A particle in a floor plan of eight rectangles

· A · ·
B C · ·
D E F G
· H · ·

The columns are 4, 4, 3 and 4 wide, and the rows, from the top, 4, 1, 1 and 1 high. Bound the lowest eigenvalue λ of the continuum −∇² in the lettered region, with ψ = 0 on its walls. How is the kinetic energy shared between the directions?

Bounds, including the ranges in percent, are rounded outwards (lower ones down, upper ones up). Gaps and those ranges come from the printed bounds.

Enlarging the region lowers λ, so the enclosing 15×7 box gives λ ≥ π²(1/225 + 1/49) ≥ 0.2452. Rounding it into a disc of the same area 43 also lowers it (Faber–Krahn), so λ ≥ 2.4048²π/43 ≥ 0.4225. Along a wall-to-wall chord of length ℓ, the kinetic energy is at least π²/ℓ² per unit probability. Summed over the axis-parallel chords through a point, 1/ℓ² is 1/225 + 1/49 = 274/11025 in E; 1/64 + 1/49 = 113/3136 in C; 1/49 + 1/16 = 65/784 in A and H; 1/225 + 1/4 = 229/900 in D; 1/64 + 1/4 = 17/64 in B; 1/225 + 1 = 226/225 in F and G. So λ ≥ 274π²/11025 ≥ 0.2452.

The inscribed 4×7 rectangle ACEH gives λ ≤ 65π²/784 ≤ 0.8183. A better trial state mixes the normalized ground states of two rectangles, each extended by zero: u₁ on ACEH (4×7, level 0.8183) and u₂ on BCDE (8×2, level 2.622). Where they overlap, (∫uᵢuⱼ, ∫∇uᵢ·∇uⱼ) is (0.313, 0.112) for u₁u₂. These are rounded to the safe side, and ψ = 10u₁ + u₂ has ∫ψ² ≥ 107.26 and ∫|∇ψ|² ≤ 86.692, so λ ≤ 0.8083.

Hersch's method gives each shared edge its own number p, and adds p∫ψ² over that edge to the energy on one side and −p∫ψ² on the other, which changes nothing in total. Each rectangle then separates into intervals with these Robin coefficients at their ends (∞ at walls), and λ is at least the lowest rectangle's level. The table gives each interval's two coefficients and its ground state, with rounded constants and coordinates measured within the rectangle, and adds up the exact levels, each rounded down.

rectangle | x ends: ground state | y ends: ground state | level ≥
A | (∞, ∞): sin(πx/4) | (−0.05, ∞): sin(0.358(4−y)) | 0.616 + 0.128 = 0.744
B | (∞, −1.45): sinh(1.45x) | (0.2, ∞): sin(1.69(1−y)) | −2.103 + 2.851 = 0.748
C | (1.45, ∞): sin(0.676(4−x)) | (0.25, 0.05): cos(0.533y − 0.44) | 0.457 + 0.283 = 0.740
D | (∞, −1.14): sinh(1.14x) | (∞, −0.2): sin(1.43y) | −1.300 + 2.050 = 0.750
E | (1.14, 3.02): sin(0.612(4−x) + 0.20) | (0.95, −0.25): sin(0.611y + 0.57) | 0.374 + 0.373 = 0.747
F | (−3.02, 3.02): exp(−3.02x) | (∞, ∞): sin(πy) | −9.121 + 9.869 = 0.748
G | (−3.02, ∞): sinh(3.02(4−x)) | (∞, ∞): sin(πy) | −9.121 + 9.869 = 0.748
H | (∞, ∞): sin(πx/4) | (∞, −0.95): sin(0.385y) | 0.616 + 0.148 = 0.764

Hence λ ≥ 0.740, set by C. Subdividing tightens this. Each row below uses the optimal p on its grid for the lower bound, and Rayleigh–Ritz with piecewise biquadratic functions for the upper one. Graded parts grow as 1:3:5:… from both ends.

parts per side | numbers p | functions | lower | upper | gap/upper | time
1 | 8 | 17 | 0.745 | 0.792 | 5.9% | 8 ms
2 equal | 48 | 97 | 0.751 | 0.781 | 3.8% | 20 ms
4 equal | 224 | 449 | 0.760 | 0.774 | 1.8% | 50 ms
8 equal | 960 | 1921 | 0.7657 | 0.7724 | 0.87% | 0.1 s
8 graded | 960 | 1921 | 0.7689 | 0.7716 | 0.35% | 0.1 s
16 graded | 3968 | 7937 | 0.77063 | 0.77141 | 0.10% | 0.5 s

The certificate's 0.740 closes 91% of the gap between Faber–Krahn's 0.4225 and the upper bound 0.77141.

Let T be the ground state's kinetic energy along the x axis. Multiplying that term by t is the same as dividing lengths along the axis by √t, and the new level is at most 0.77141 + (t − 1)T.

t | lower | upper | hence
0.25 | 0.177 | 0.351 | T ≤ 0.793
0.64 | 0.57290 | 0.57364 | T ≤ 0.552
0.81 | 0.66706 | 0.66806 | T ≤ 0.550
1.21 | 0.8812 | 0.8830 | T ≥ 0.522
1.44 | 0.9992 | 1.0014 | T ≥ 0.517
4 | 2.0021 | 2.0102 | T ≥ 0.410

With 0.77063 ≤ λ ≤ 0.77141, T is 67% to 72% of λ along x (the best trial state has 69.7%).